The mixture A₆B₂ in a two-dimensional trap, with Gaussian forces

Six bosons A of mass 1 and two bosons B of mass 1 move in ℝ², each with p²/2m + ½mx² (ħ = ω = 1). A pair at distance r has V = 0.2 exp(−r²/2.25) for AA, V = −0.2 exp(−r²/2.25) for AB and V = −0.2 exp(−r²/2.25) for BB. E is the ground-state energy.

Bounds, including those on the pairs' levels, are rounded outwards (lower ones down, upper ones up). The gap and percentages come from the printed numbers.

The total mass is 6 + 2 = 8. Post's identity makes H − 1 a sum of pair terms ½wp² + ½kr² + V, with k = mm′/8 and w = (m + m′)²/(8mm′). Bazley's projection certifies their levels.
pair | number | k | w | √(wk) | first order | level ≥
AA | 15 | 1/8 | 1/2 | 0.2500 | 0.2500 + 0.1059 | 0.3499
AB | 12 | 1/8 | 1/2 | 0.2500 | 0.2500 − 0.1059 | 0.1388
BB | 1 | 1/8 | 1/2 | 0.2500 | 0.2500 − 0.1059 | 0.1388
So E ≥ 1 + 15 × 0.3499 + 12 × 0.1388 + 0.1388 = 8.0529.

The internal kinetic energy of A₆ and B₂ can be reshared, since any normalized mix of pᵢ − P/N, pⱼ − P′/N′ and two species' relative momentum is conjugate to r, with P and P′ their total momenta. A share s from N bosons of total mass M gives like pairs w = 4s/M, and n unlike pairs √w = Σ√(s(N − 1)²/Mn) + √((M + M′)²/8MM′n). A gives 0.57 (was 3/4) to AA and 0.43 (was 1/4) to AB; B gives 0.74 (was 3/4) to AB and 0.26 (was 1/4) to BB (0.19 s to optimize).
pair | w, rounded down | √(wk) | first order | level ≥
AA | 0.57 × 2/3 ≥ 0.38000 | 0.2179 | 0.2179 + 0.1127 | 0.3240
AB | [√(0.43 × 25/72) + √(0.74 × 1/24) + √(1/18)]² ≥ 0.63632 | 0.2820 | 0.2820 − 0.0999 | 0.1772
BB | 0.26 × 2 ≥ 0.52000 | 0.2550 | 0.2550 − 0.1049 | 0.1448
Now E ≥ 1 + 15 × 0.3240 + 12 × 0.1772 + 0.1448 = 8.1312.

From above take exp(−½Σar²), with a = 0.1 for AA, 0.15 for AB and 0.15 for BB. A pair has ⟨r²⟩ = R and ⟨exp(−r²/2.25)⟩ = (1 + R/2.25)^(−1), where R is its resistance in a network of conductances a. Modes within A have stiffness 6 × 0.1 + 2 × 0.15 = 0.9 and within B have stiffness 6 × 0.15 + 2 × 0.15 = 1.2. Energies are rounded up.
pair | R | (1/2)a(1/m + 1/m′) | (1/2)kR | ⟨V⟩ | all such pairs
AA | 2/0.9 ≈ 2.22222 | 0.100000 | 0.138889 | 0.100622 | 5.092665
AB | (5/6)/0.9 + (1/2)/1.2 + 1/1.800 ≈ 1.89815 | 0.150000 | 0.118635 | −0.108482 | 1.921836
BB | 2/1.2 ≈ 1.66667 | 0.150000 | 0.104167 | −0.114893 | 0.139274
With the centre of mass, E ≤ 8.1538.

So 8.1312 ≤ E ≤ 8.1538. The gap 0.0226 is 0.77% of the trial state's Σ|⟨V⟩| = 2.93, and resharing closed 78% of Post's. Gaussians of the unrounded widths overshoot the reshared levels by totals of 0.0152 for AA, 0.0068 for AB and 0.0005 for BB, leaving 0.0001 for the trial state's extra kinetic energy and rounding. Repulsion wins, as E is above the free 8.

Changing only AB gives:
V for AB | A's share to AB | Post | reshared | upper
0.2 exp(−r²/2.25) | 0.25 | 10.586 | 10.599 | 10.630
−0.1 exp(−r²/2.25) | 0.38 | 8.734 | 8.780 | 8.798
−0.4 exp(−r²/2.25) | 0.51 | 6.606 | 6.786 | 6.820